Effective mass along ∇z from the ground state's density, in a base-centred monoclinic lattice with space group C2/m

In the infinite continuum, H = −∇² + (∇²√ρ)/√ρ has ground state √ρ, where

ρ = 1 − 0.5 C₁ + 0.25 C₂
C₁ = cos z
C₂ = cos x cos y

The coordinates are the phases of the reciprocal basis vectors, in which ∇² = ∂x² + 0.5∂x∂z + 1.25∂y² + 1.5∂z². For small k along ∇z the lowest band is φ|k|². Bound φ = m/m*, which is also a mean-field condensate's superfluid fraction at this density.

Bounds are rounded outwards (lower ones down, upper ones up). Percentages come from the printed numbers.

For periodic u, the state √ρ exp(iκ(z + u)) has energy κ²J, where J = ⟨ρ|∇(z + u)|²⟩ is a mean over the cell. The best u is exact to order κ², so φ = min J/1.5. Term by term, 0.25 ≤ ρ ≤ 1.75, so φ ≥ 0.25. By Cauchy–Schwarz, any conserved current also gives a lower bound. A uniform one gives φ ≥ 1/⟨1/ρ⟩ ≥ 0.83. At fixed z, ρ averages to 1 − 0.5 cos z, so the best u(z) gives the harmonic mean of that, φ ≤ 0.87.

Any u has a residual r = ∇·ρ∇(z + u), and correcting it would lower J by exactly ⟨r (−∇·ρ∇)⁻¹ r⟩. Replacing ρ there by its extremes puts the minimum between J − R/0.25 and J − R/1.75, where R = ⟨r (−∇²)⁻¹ r⟩. These seven waves are needed, with −∇²f = tf:

wave | t | mean square
f₁ = sin z | 1.5 | 1/2
f₂ = sin x cos y | 2.25 | 1/4
f₃ = sin(x − z) cos y | 3.25 | 1/4
f₄ = sin 2x | 4 | 1/2
f₅ = sin(x + z) cos y | 4.25 | 1/4
f₆ = sin 2z | 6 | 1/2
f₇ = sin 2x cos 2y | 9 | 1/4

∇z·∇C₁ = −1.5 f₁ and ∇z·∇C₂ = −0.25 f₂. So u = 0 has r = 0.75 f₁ − 0.0625 f₂ and R = 0.75²×(1/2)/1.5 + 0.0625²×(1/4)/2.25 ≈ 0.1879, giving 0.49 ≤ φ ≤ 0.93, which gains nothing from below. Next vary u in f₁ and f₂.

−∇·(C₁∇f₁) = (3/2) f₆
−∇·(C₂∇f₁) = −(5/8) f₃ + (7/8) f₅
−∇·(C₁∇f₂) = f₃ + (5/4) f₅
−∇·(C₂∇f₂) = (1/2) f₄ + (9/8) f₇

With coefficients c₁ and c₂, J = 1.5 − 0.75 c₁ + 0.03125 c₂ + 0.75 c₁² + 0.5625 c₂². Near its minimum, u = 0.5 f₁ − 0.03 f₂ has J ≈ 1.3121 and
r = 0.005 f₂ + 0.063125 f₃ + 0.00375 f₄ − 0.128125 f₅ + 0.375 f₆ + 0.0084375 f₇.
Then R ≈ 0.0130 (its largest parts being 90% from f₆, 7.4% from f₅ and 2.4% from f₃), so 0.840 ≤ φ ≤ 0.870. The best u has the symmetry of ∇z·∇ρ, and all such waves up to a cutoff give:

symmetrized waves in u | J/1.5 ≤ | φ ≥ | φ ≤ | width/(1 − φ) | time
2 with t ≤ 2.25 | 0.875 | 0.840 | 0.870 | 22% | 5 ms
5 with t ≤ 4.25 | 0.874 | 0.841 | 0.870 | 21% | 0.8 ms
11 with t ≤ 8 | 0.8653 | 0.8621 | 0.8649 | 2.1% | 0.8 ms
25 with t ≤ 13.5 | 0.86443 | 0.86398 | 0.86436 | 0.28% | 1 ms
57 with t ≤ 24.5 | 0.864290 | 0.864244 | 0.864283 | 0.029% | 6 ms
127 with t ≤ 43.25 | 0.8642744 | 0.8642719 | 0.8642741 | 0.0016% | 7 ms

So 1.1570403 ≤ m*/m ≤ 1.1570433. Second order in ρ − 1 gives 1 − 0.1879/1.5, which is provably too high, by about 7.7% of 1 − φ. Along ∇x, φ lies in [0.986, 0.987], so that direction is lighter. Along ∇y, φ lies in [0.990, 0.991], so that direction is lighter.

Changing the modulation gives:

ρ | second order | certified φ
1 − 0.25 C₁ + 0.125 C₂ | 0.969 | [0.968, 0.969]
1 + 0.25 C₂ | 0.9997 | [0.9997, 0.9998]
1 − 0.5 C₁ | 0.875 | [0.866, 0.867]